Bounds on the spread of a 9σ hole in ClBO

ClBO is linear, in the order Cl–B–O along z. It has Cl–B = 1.69 Å and B–O = 1.21 Å. Ĥ is the Coulomb Hamiltonian of 10 electrons (20 more are frozen) in 9 orbitals: 9σ² 2π⁴ 3π⁴ of Hartree–Fock (RHF) in cc-pVDZ, and the 4 virtual combinations closest to the STO-3G space. Its rounded integrals define a finite-basis problem, not the continuum one. Energies are in eV, with totals counted from E(RHF) = −559.139 Eh. The Fock levels are 9σ −16.99 (78% on O), 2π −15.44 (56% on Cl), 3π −13.48 (54% on O), 4π 7.81 (72% on B), 10σ 8.32 (62% on B) and 11σ 27.95 (62% on B). Percentages are uncertified weights of orbitals on atoms and, below, of vectors in excitations i → a of the RHF determinant (only the largest are listed).

ψ is the lowest of 1386 ¹A₁ states (in C₂v). An electron is suddenly removed from 9σ. Bound the probability F(t) that the ion is left less than t above ψ, from k Lanczos steps on the normalized hole state. Their diagonal and off-diagonal elements a_k and b_k are fixed by its first 2k energy moments (ψ comes from an untimed, verified diagonalization). Bounds are rounded outwards. Widths are taken from the printed bounds; other table entries, intermediate steps and diagnostics use unrounded values.

The 9σ spin orbital has occupation 0.9936, and its hole spreads over 2212 ²A₁ states with mean a₁ = 17.944, against Koopmans' 16.99. The variance, b₁² = 5.716², is 68% 9σ 3π → 4π, 11% 9σ² → 10σ and 9.4% 9σ 2π → 4π. By Cantelli, F(10) ≤ 5.716²/(5.716² + 7.944²) ≈ 0.342 and F(34) ≥ 16.056²/(5.716² + 16.056²) ≈ 0.887.

With a₂ = 40.176 and b₂ = 12.512, the orthonormal polynomials at t = 22 are p₁ = 4.056/5.716 = 0.7096 and p₂ = (−18.176×0.7096 − 5.716)/12.512 = −1.4877. So a line at 22 can hold at most 1/(1 + 0.7096² + 1.4877²) ≈ 0.270. It does so when the Lanczos matrix is extended to 3×3 with the diagonal element 22 − 12.512×0.7096/(−1.4877) ≈ 28.0, which gives the rounded weights 0.7063 at 15.3, 0.2691 at 22 and 0.0246 at 48.8. By the Chebyshev–Markov–Stieltjes inequalities, its weight below t, without and with that line, encloses the true one: F(22) is in [0.706, 0.976]. No gap is needed.

The chain goes on with (a, b) = (59.9, 20.4), (77.7, 27.6), …, and 32 steps take 150 ms. The table bounds F(t), and its last row the most that any cell of a fine partition of the energy axis can hold:
t | k = 1 | k = 2 | k = 4 | k = 8 | k = 16 | k = 32
10 | [0, 0.342] | [0, 0.089] | [0, 0.005] | [0, 0.001] | [0, 0.001] | [0, 0.001]
14 | [0, 0.678] | [0, 0.409] | [0, 0.058] | [0, 0.002] | [0, 0.001] | [0, 0.001]
16 | [0, 0.897] | [0, 0.866] | [0, 0.754] | [0, 0.119] | [0, 0.001] | [0, 0.001]
18 | [0, 1] | [0.151, 0.969] | [0.731, 0.925] | [0.903, 0.910] | [0.908, 0.909] | [0.908, 0.909]
20 | [0.114, 1] | [0.518, 0.973] | [0.857, 0.928] | [0.906, 0.911] | [0.908, 0.909] | [0.908, 0.909]
22 | [0.334, 1] | [0.706, 0.976] | [0.884, 0.931] | [0.907, 0.912] | [0.908, 0.909] | [0.908, 0.909]
26 | [0.664, 1] | [0.842, 0.982] | [0.900, 0.943] | [0.908, 0.919] | [0.908, 0.912] | [0.908, 0.910]
34 | [0.887, 1] | [0.913, 0.996] | [0.915, 0.994] | [0.931, 0.988] | [0.937, 0.981] | [0.956, 0.971]
any one line | ≤ 1 | ≤ 0.96 | ≤ 0.92 | ≤ 0.91 | ≤ 0.91 | ≤ 0.91

Diagonalization (uncertified) finds the main lines 0.91 at 16.26 (92% 9σ hole), 0.014 at 28.85 (60% 9σ 2π → 4π), 0.032 at 33.25 (36% 9σ 2π → 4π) and 0.020 at 36.57 (59% 9σ² → 10σ). By k = 32, at least 9% of the 9σ hole is provably outside its strongest line.

For each hole, the same bounds on F at a window's two ends bound the weight in it:
hole | occupation | a₁ | b₁ | k | heaviest Ritz line | window | weight in it
9σ | 0.994 | 17.94 | 5.72 | 32 | 0.909 at 16.26 | 14 to 18 | [0.908, 0.909]
2π | 0.992 | 15.67 | 3.99 | 32 | 0.933 at 14.71 | 13 to 17 | [0.933, 0.934]
3π | 0.986 | 14.20 | 5.33 | 32 | 0.926 at 12.80 | 11 to 15 | [0.926, 0.927]